The monomer–dimer gas on the sodalite net with two types of bond

The infinite sodalite net has sites A to F in each cell (r₁,r₂,r₃). With a bare letter meaning cell 0, the bonds of type 1 are the translates of A–C, A–D(1,0,0), B–C(0,1,0), B–D, C–E, C–F(1,0,0), D–E(0,1,0) and D–F; those of type 2 are the translates of A–B, A–E(0,0,−1), B–F(0,0,−1) and E–F. Dimers cover bonds, no two sharing a site, with activity 2z on type 1 and z on type 2, where z = 1/2. Bound the pressure p = lim (ln Z)/N per site.

Bounds are rounded outwards (lower ones down, upper ones up). Gaps and percentages come from the printed numbers.

By Heilmann–Lieb the matching polynomial's roots are real, with squares x ≤ 4×6 = 24, as a path continues along bonds of total weight at most 6. So p is the mean of g(x) = ½ ln(1 + (1/2)x), whose derivatives alternate in sign. By Godsil, ⟨xᵏ⟩ counts closed walks of length 2k on the tree of self-avoiding paths, each outward step weighted by its activity over z.

From A, B, E or F, the paths of 1, 2, … steps weigh 6, 34, 154, 744, 3520, and the closed walks of 2, 4, … steps 6, 6² + 2×2×6 + 2×5 = 70, 6³ + 2×6×34 + 2×2×6² + 2×5² + 154 = 972, then 14612 and 230072.
From C or D, the paths of 1, 2, … steps weigh 8, 32, 176, 784, 3712, and the closed walks of 2, 4, … steps 8, 8² + 4×2×4 = 96, 8³ + 2×8×32 + 4×2×4² + 176 = 1328, then 19808 and 309536.
With three rings of 4 bonds per cell, of total weight 33, the mean first departs from that on the tree of all non-reversing paths at k = 4: 16388 − 8×33/6 = 16344.

For k = 0, 1, …, the moments mₖ = ⟨xᵏ⟩ begin 1, 20/3, 236/3, 3272/3, 16344, 256560, 12465200/3, 68831968. The means of (24 − x)xᵏ begin 52/3, 244/3, 2392/3, 9832, 135696, 6007120/3.

A Gauss, Radau or Lobatto rule replaces the spectrum by a few weighted nodes with the same moments up to order K, fixing none, one or both ends of x's range as nodes. The others are the roots of a polynomial that is orthogonal under the weight which vanishes at those ends. The rule integrates a Hermite interpolant of g, whose remainder has one sign, so rules with a node at 0 give lower bounds and the others upper bounds.
K = 1: Lobatto gives (13/18) g(0) + (5/18) g(24), so p ≥ 0.356.
   Gauss gives g(20/3), so p ≤ 0.734.
K = 2: Radau gives (77/177) g(0) + (100/177) g(59/5), so p ≥ 0.545.
   Radau gives (676/753) g(61/13) + (77/753) g(24) ≈ 0.5422 + 0.1311, so p ≤ 0.674.
K = 3: Lobatto gives 0.3765 g(0) + 0.5844 g(598/61) + (203/5196) g(24) ≈ 0 + 0.5187 + 0.0501, so p ≥ 0.568.
   Gauss, from the roots of 11x² − 182x + 348, gives 0.6324 g((91 − √4453)/11) + 0.3676 g((91 + √4453)/11) ≈ 0.2351 + 0.3861, so p ≤ 0.622.
K = 4: Radau, from the roots of 609x² − 13028x + 54098, gives 0.2801 g(0) + 0.4621 g(5.639) + 0.2578 g(15.75) ≈ 0 + 0.310 + 0.281, so p ≥ 0.591.
   Radau, from the roots of 4053x² − 59384x + 92210, gives 0.57440 g(1.7655) + 0.4105 g(12.89) + 0.01513 g(24) ≈ 0.1817 + 0.4120 + 0.0194, so p ≤ 0.614.
K = 5: Lobatto, from the roots of 9221x² − 179844x + 648378, gives 0.2547 g(0) + 0.4385 g(4.774) + 0.300899 g(14.7302) + 0.005878 g(24) ≈ 0 + 0.26747 + 0.31957 + 0.00754, so p ≥ 0.5945.
   Gauss, from the roots of 22729x³ − 596148x² + 3837698x − 3477440, gives 0.455475 g(1.0798) + 0.355196 g(8.5217) + 0.189329 g(16.627) ≈ 0.09832 + 0.29486 + 0.21124, so p ≤ 0.6045.
K = 6: Radau, from the roots of 54335x³ − 1691007x² + 14862074x − 31931414, gives 0.2072 g(0) + 0.3664 g(3.184) + 0.2835 g(10.72) + 0.1429 g(17.22) ≈ 0 + 0.1745 + 0.2622 + 0.1617, so p ≥ 0.5984.
   Radau, from the roots of 3715735x³ − 90380304x² + 523681822x − 407461480, gives 0.42275 g(0.91803) + 0.34785 g(7.5187) + 0.22709 g(15.887) + 0.002307 g(24) ≈ 0.07985 + 0.27134 + 0.24877 + 0.00296, so p ≤ 0.6030.

Gaps are relative to the last row's midpoint, p ≈ 0.600, and some odd K are skipped.
K | p ≥ | p ≤ | gap/p
6 | 0.5984 | 0.6030 | 0.77%
7 | 0.5990 | 0.6012 | 0.37%
8 | 0.59991 | 0.60090 | 0.17%
10 | 0.60024 | 0.60047 | 0.038%
12 | 0.600316 | 0.600371 | 0.0092%
13 | 0.600324 | 0.600351 | 0.0045%
These rules and 13 exact moments took 0.7 s. The Mayer series begins 5/3 − 59/12 + 409/18 − 2043/16 ≈ −108.2, with growing terms. At K = 8, knowing only x ≤ 48 gives p ≤ 0.60105, and having no ceiling p ≤ 0.60120, which multiply the gap by 1.2 and 1.3.

The covered share of the sites is ρ = ⟨zx/(1 + zx)⟩. Its derivatives in x alternate too, and the rules without the top node are Padé approximants. These are the first few.
ρ ≤ 20z/(3 + 20z) ≤ 0.7693
ρ ≥ 100z/(15 + 177z) ≥ 0.4830
ρ ≤ (220z + 1044z²)/(33 + 546z + 1044z²) ≤ 0.6544
ρ ≥ (12180z + 116836z²)/(1827 + 39084z + 162294z²) ≥ 0.5698
ρ ≤ (454580z + 6558916z² + 10432320z³)/(68187 + 1788444z + 11513094z² + 10432320z³) ≤ 0.6164
K = 13 gives 0.60054 ≤ ρ ≤ 0.60078. The Bethe approximation, which ignores rings, gives p ≈ 0.59969, and that lies 0.11% of p below the lower bound.